A three-state model of the double occupancy of C1 in cyclopropenone, bounded by hand

Cyclopropenone, C₃H₂O, is the planar ring C(O)–CH–CH, numbered 1 to 3 in that order, with O4 on C1. The ring atoms lie on a circle in the yz plane, with z pointing from its centre to C1 and numbers increasing from +z towards +y, and outside bonds are radial. Its bonds, and their symmetric copies, are C1–C2 = 1.44, C2–C3 = 1.35, C1–O4 = 1.20 and C–H = 1.09 Å. Take the Coulomb Hamiltonian Ĥ of 4 π electrons (24 more are frozen) in 4 orbitals: π₁² π₂² of Hartree–Fock (RHF) in cc-pVDZ, and the 2 virtual π combinations closest to the STO-3G space. A is the double occupancy of C1, n↑n↓ in its atomic π orbital. Atomic orbitals are the valence STO-3G functions, projected on the active orbitals and Löwdin-orthogonalized.

Keep only the RHF determinant Φ and the normalized parts π₁² → π₄² of ĤΦ and π₁ → π₄ of AΦ. In that order, rounding defines a finite model. With rows separated by semicolons, the energy above Φ's, in 0.01 Eh, is
H = [0, 10, 0; 10, 110, 7; 0, 7, 63],
and A = 0.1488 + 0.01B, with
B = [0, 24, 26; 24, 23, 42; 26, 42, 32].
Enclose ⟨B⟩ in the lowest eigenvector ψ of H, whose eigenvalue is E₀. Bounds are rounded outwards.

The bounds on s² and 2sΔ, and the second proof's energy U, are rounded up before they are used. Widths and the percentage come from the printed numbers.

Without its first row and column, H has Gershgorin discs that start at 110 − 7 = 103 and 63 − 7 = 56. By interlacing, its second eigenvalue is at least β = 56. The discs of B give −50 ≤ B ≤ 100. A trial vector with mean energy U and variance σ² is within an angle of ψ whose sine s obeys s² ≤ σ²/(σ² + (β − U)²). If B has mean b and variance Δ² in it, splitting ψ along and across it gives b − 2sΔ − s²(b + 50) ≤ ⟨B⟩ ≤ b + 2sΔ + s²(100 − b).

Φ itself has U = b = 0, σ² = 10² = 100 and Δ² = 24² + 26² = 1252. So s² ≤ 100/(100 + 56²) ≈ 0.0310, 2sΔ ≤ 12.5, and ⟨B⟩ lies in [−15, 16].

First-order perturbation theory gives (1, −10/110, 0/63), and 20 times that rounds to v = (20, −2, 0). Then v·v = 404, Hv = (−20, −20, −14) and Bv = (−48, 434, 436), so U = −360/404 ≈ −0.89109, σ² = 996/404 − U² ≈ 1.6713, b = −1828/404 ≈ −4.525 and Δ² = 380756/404 − b² ≈ 922.0. So s² ≤ 1.6713/(1.6713 + 56.891²) ≈ 0.000517, 2sΔ ≤ 1.39, and ⟨B⟩ lies in [−6.0, −3.0].

Correcting each entry but the first by its residual over H_ii − U gives (20, −2 + 21.8/110.9, 14/63.9), and 5 times that rounds to v = (100, −9, 1). Then v·v = 10082, Hv = (−90, 17, 0) and Bv = (−190, 2235, 2254), so U = −9153/10082 ≈ −0.90785558, σ² = 8389/10082 − U² ≈ 0.0078752, b = −36861/10082 ≈ −3.656 and Δ² = 10111841/10082 − b² ≈ 989.6. So s² ≤ 0.0078752/(0.0078752 + 56.908²) ≈ 2.44×10⁻⁶, 2sΔ ≤ 0.0983, and ⟨B⟩ lies in [−3.76, −3.55].

A second proof needs no gap. If H + λB − L is positive, its mean in ψ gives λ⟨B⟩ ≥ L − E₀ ≥ L − U, with U = −0.90785 from the last v. Each L is just under the lowest eigenvalue of H + λB, found numerically, at the best of 12 round λ of each sign. For λ = 0.002 and L = −0.91537 that matrix is [0.91537, 10.048, 0.052; 10.048, 110.96137, 7.084; 0.052, 7.084, 63.97937]. Eliminating from the last row up, exactly but shown rounded, leaves [0.915328, 10.042242; 10.042242, 110.177007], and finally 0.915328 − 10.042242²/110.177007 ≈ 1×10⁻⁵. All pivots are positive, so ⟨B⟩ ≥ (−0.91537 + 0.90785)/0.002 = −3.76.

For λ = −0.002 and L = −0.90059 that matrix is [0.90059, 9.952, −0.052; 9.952, 110.85459, 6.916; −0.052, 6.916, 63.83659]. Eliminating from the last row up, exactly but shown rounded, leaves [0.900548, 9.957634; 9.957634, 110.105317], and finally 0.900548 − 9.957634²/110.105317 ≈ 6×10⁻⁶. All pivots are positive, so ⟨B⟩ ≤ (−0.90059 + 0.90785)/(−0.002) = −3.63.

The second proof's interval is 1.6 times narrower than the first proof's best. Together they put ⟨B⟩ in [−3.76, −3.63], and this model's ⟨A⟩ in [0.1112, 0.1125]. Diagonalization (uncertified) gives E₀ = −0.90793, a second eigenvalue of 62.0 against β = 56, and ⟨B⟩ = −3.693, of whose size the width is 3.5%. With all ¹A₁ states of these orbitals, ⟨A⟩ would be 0.117; the bounds cover neither the truncation nor the rounding.